Ground-state positivity for seven Pauli strings on two qubits

Each site has a spin ½ with Pauli matrices X, Y, Z, and a string is a product of these. Without a trial state, bound ⟨O⟩ from below in every ground state, for
  (a) H = −Z₂ + X₁X₂ − Z₁X₂ − Z₁Z₂ + Y₁Z₂ − X₁Y₂ + Z₁Y₂
    O = Z₁X₂
  (b) H = Z₂ + X₁X₂ + Z₁X₂ + Z₁Z₂ + Y₁Z₂ + X₁Y₂ + Z₁Y₂
    O = −Z₁Z₂
  (c) H = −Z₂ − X₁X₂ − Z₁X₂ − Z₁Z₂ − Y₁Z₂ + X₁Y₂ + Z₁Y₂
    O = Z₂

Lower bounds are rounded down. Percentages come from the rounded numbers as printed.

(a) No operator A can lower a ground state's energy E₀, so ⟨A†[H, A]⟩ = ⟨A†(H − E₀)A⟩ ≥ 0. Write Re for the Hermitian part. Squares have nonnegative means in any state. A commutator with H has mean 0 in any eigenstate. Take
  A₁ = 9Z₁Z₂ + 5X₁Z₂ − 7iX₁ + 4iZ₁
    [H, A₁] = −10iZ₁ + 18iX₁ − 8X₁Z₂ − 14Z₁Z₂ + 6Y₁Y₂ + 8iY₂ + 8iX₂ − 6Y₁X₂ − 10iY₁ − 14Y₁Z₂
    Re(A₁†[H, A₁]) = −332 − 342Y₁Z₂ − 46X₁X₂ + 176Z₁X₂ − 52Z₁Y₂ − 174X₁Y₂ + 148Z₁Z₂ − 34X₁Z₂
  A₂ = Z₁ − 2Y₁ + 2iX₁X₂
    [H, A₂] = (4 + 4i)X₁Y₂ − 2iY₁X₂ − 4iZ₁X₂ − 4iX₁X₂ + 4Y₁ − 4Z₂ − 2iX₁Z₂ + 2iY₁Y₂ + 4iZ₁Y₂
    Re(A₂†[H, A₂]) = −16 + 8Z₂ − 4Y₁Y₂ − 10X₁X₂ + 16Z₁X₂ + 4Y₁X₂ − 4Z₁Z₂ + 18Y₁Z₂ + 18X₁Y₂ − 8Z₁Y₂
  A₃ = 4 + 2X₁X₂ − 2Z₁Z₂ + 3Y₁Z₂ + 2Z₁Y₂
    A₃² = 37 + 28X₁X₂ − 16Z₁Z₂ + 32Y₁Z₂ + 28Z₁Y₂ + 8Y₁Y₂
  i[H, Y₁]/2 = −Z₁X₂ − X₁X₂ − X₁Z₂ + Z₁Y₂ + X₁Y₂, whose mean is 0
  i[H, Y₂]/2 = −X₂ − X₁Z₂ + Z₁Z₂ − Z₁X₂ + Y₁X₂, whose mean is 0
Let W = Re(A₁†[H, A₁]) + 10Re(A₂†[H, A₂]) + 5A₃² − 6(i[H, Y₁]/2) − 28(i[H, Y₂]/2), and compare it with O term by term:
operator | coefficient in W | in 370·O
Z₁X₂ | 176 + 10·16 − 6·(−1) − 28·(−1) = 370 | 370
Y₁Z₂ | −342 + 10·18 + 5·32 = −2 | 0
X₁X₂ | −46 + 10·(−10) + 5·28 − 6·(−1) = 0 | 0
Z₁Y₂ | −52 + 10·(−8) + 5·28 − 6 = 2 | 0
X₁Y₂ | −174 + 10·18 − 6 = 0 | 0
Z₁Z₂ | 148 + 10·(−4) + 5·(−16) − 28 = 0 | 0
X₁Z₂ | −34 − 6·(−1) − 28·(−1) = 0 | 0
Z₂ | 10·8 = 80 | 0
Y₁Y₂ | 10·(−4) + 5·8 = 0 | 0
Y₁X₂ | 10·4 − 28 = 12 | 0
X₂ | −28·(−1) = 28 | 0
1 | −332 + 10·(−16) + 5·37 = −307 | 0
So 370·O = W + 307 + 2Y₁Z₂ − 2Z₁Y₂ − 80Z₂ − 12Y₁X₂ − 28X₂. As ⟨W⟩ ≥ 0 and no string's mean exceeds 1 in size, ⟨O⟩ ≥ (307 − 2 − 2 − 80 − 12 − 28)/370 = 183/370 ≥ 0.4945.

Numerically (uncertified) the mean is 0.734, of which the bound proves 67%.

(b) Take
  A₁ = 7Y₁Z₂ − 2iX₁Z₂ − 2iX₂ − Y₁X₂ − 3iY₂
    [H, A₁] = 4Y₁ − 12iX₁ − 2iY₂ + (4 − 2i)Y₁Y₂ − 2X₂ + 4Z₁Y₂ + (−4 − 2i)Z₁ + 2X₁Z₂ − 6Z₁X₂ − 6Y₁X₂ + 2Z₁Z₂
    Re(A₁†[H, A₁]) = 12 + 44Z₂ − 118Z₁Z₂ − 14Y₁X₂ − 18X₂ + 44X₁X₂ + 18X₁Z₂ + 14Z₁X₂ + 84X₁Y₂ − 36Y₁Z₂ + 12Z₁Y₂ + 12Y₁
  A₂ = Y₁ + 4iX₁X₂ − 3Z₂ − 2iX₁Y₂
    [H, A₂] = (−8 + 4i)X₁Y₂ + (−4 − 8i)X₁X₂ + 12Z₂ − 4Y₁ + 8iZ₁Y₂ − 2iX₁Z₂ − 4iZ₁X₂
    Re(A₂†[H, A₂]) = −80 − 40Z₂ − 48Z₁X₂ − 80X₁Y₂ − 2Z₁Z₂ + 48Y₁Z₂ − 32X₁X₂
  A₃ = X₂ − iY₁Y₂
    [H, A₃] = 2iY₂ − 2Y₁X₂ + 2Z₁ − 2iX₁Z₂ + 2iZ₁Y₂ + 2iY₁Y₂ − 2X₂ − 2X₁ − 2iZ₁Z₂
    Re(A₃†[H, A₃]) = −4 − 4Z₂ − 4Y₁ + 4Z₁X₂ − 4X₁Y₂ − 4Y₁Z₂ − 4X₁X₂ − 2Z₁Z₂ − 4Z₁Y₂
  i[H, Y₂]/2 = X₂ − X₁Z₂ − Z₁Z₂ + Z₁X₂ + Y₁X₂, whose mean is 0
Let W = Re(A₁†[H, A₁]) + Re(A₂†[H, A₂]) + 3Re(A₃†[H, A₃]) + 18(i[H, Y₂]/2):
operator | in W | in 144·O
Z₁Z₂ | −118 − 2 + 3·(−2) + 18·(−1) = −144 | −144
Z₂ | 44 − 40 + 3·(−4) = −8 | 0
Y₁X₂ | −14 + 18 = 4 | 0
X₂ | −18 + 18 = 0 | 0
X₁X₂ | 44 − 32 + 3·(−4) = 0 | 0
X₁Z₂ | 18 + 18·(−1) = 0 | 0
Z₁X₂ | 14 − 48 + 3·4 + 18 = −4 | 0
X₁Y₂ | 84 − 80 + 3·(−4) = −8 | 0
Y₁Z₂ | −36 + 48 + 3·(−4) = 0 | 0
Z₁Y₂ | 12 + 3·(−4) = 0 | 0
Y₁ | 12 + 3·(−4) = 0 | 0
1 | 12 − 80 + 3·(−4) = −80 | 0
So 144·O = W + 80 + 8Z₂ − 4Y₁X₂ + 4Z₁X₂ + 8X₁Y₂. Thus ⟨O⟩ ≥ (80 − 8 − 4 − 4 − 8)/144 = 7/18 ≥ 0.3888.

Numerically the mean is 0.579, of which the bound proves 67%.

(c) Take
  A₁ = 2X₂ + 4Z₁ − iZ₁Y₂ + 4iY₁Y₂ + 3iX₁Z₂ − 2iZ₁Z₂
    [H, A₁] = (−2 − 4i)Y₂ − 4iZ₁Z₂ + 2Z₁X₂ + (−8 + 8i)Y₁X₂ + 4X₁ − 14Z₁ − 12iY₁Y₂ − 8X₂ − 2Z₂ − 12iX₁Z₂ − 4iZ₁Y₂ + 4Y₁
    Re(A₁†[H, A₁]) = −144 + 42Z₂ − 40Z₁Y₂ + 8Z₁ − 32Y₁ + 38X₁X₂ − 146Z₁X₂ − 4Y₁Y₂ + 138Y₁Z₂ − 4Y₂ − 164X₁Y₂ + 4Z₁Z₂ + 8X₂ + 16X₁Z₂
  A₂ = 7X₁X₂ + 8iX₁Y₂ + 2iY₁ + 2iZ₂ − 4Y₁Z₂
    [H, A₂] = −14iX₁Y₂ − 24X₁X₂ + (−16 − 14i)Y₁ + (16 − 14i)Z₂ − 8Z₁Y₂ − 4X₁Z₂ − 8iX₁
    Re(A₂†[H, A₂]) = −336 + 354Z₂ − 32Z₁Y₂ + 160X₁X₂ + 162Z₁X₂ − 162X₁Y₂ − 112Y₁Z₂ + 40Z₁Z₂ − 64Y₂ − 32X₂ − 16X₁Z₂
  i[H, X₁Y₂]/2 = −X₁X₂ + Z₂ − Y₁, whose mean is 0
  i[H, Z₁Y₂]/2 = −Z₁X₂ + Z₂ − X₂ + Y₁, whose mean is 0
  i[H, X₁X₂]/2 = X₁Y₂ + Y₁ + Z₂, whose mean is 0
  i[H, Z₁X₂]/2 = Z₁Y₂ − Y₁ + Y₂ + Z₂, whose mean is 0
Let W = Re(A₁†[H, A₁]) + Re(A₂†[H, A₂]) + 198(i[H, X₁Y₂]/2) − 24(i[H, Z₁Y₂]/2) + 323(i[H, X₁X₂]/2) + 69(i[H, Z₁X₂]/2):
operator | in W | in 962·O
Z₂ | 42 + 354 + 198 − 24 + 323 + 69 = 962 | 962
Z₁Y₂ | −40 − 32 + 69 = −3 | 0
Z₁ | 8 | 0
Y₁ | −32 + 198·(−1) − 24 + 323 + 69·(−1) = 0 | 0
X₁X₂ | 38 + 160 + 198·(−1) = 0 | 0
Z₁X₂ | −146 + 162 − 24·(−1) = 40 | 0
Y₁Y₂ | −4 | 0
Y₁Z₂ | 138 − 112 = 26 | 0
Y₂ | −4 − 64 + 69 = 1 | 0
X₁Y₂ | −164 − 162 + 323 = −3 | 0
Z₁Z₂ | 4 + 40 = 44 | 0
X₂ | 8 − 32 − 24·(−1) = 0 | 0
X₁Z₂ | 16 − 16 = 0 | 0
1 | −144 − 336 = −480 | 0
So 962·O = W + 480 + 3Z₁Y₂ − 8Z₁ − 40Z₁X₂ + 4Y₁Y₂ − 26Y₁Z₂ − Y₂ + 3X₁Y₂ − 44Z₁Z₂. Thus ⟨O⟩ ≥ (480 − 3 − 8 − 40 − 4 − 26 − 1 − 3 − 44)/962 = 27/74 ≥ 0.3648.

Numerically the mean is 0.480, of which the bound proves 76%.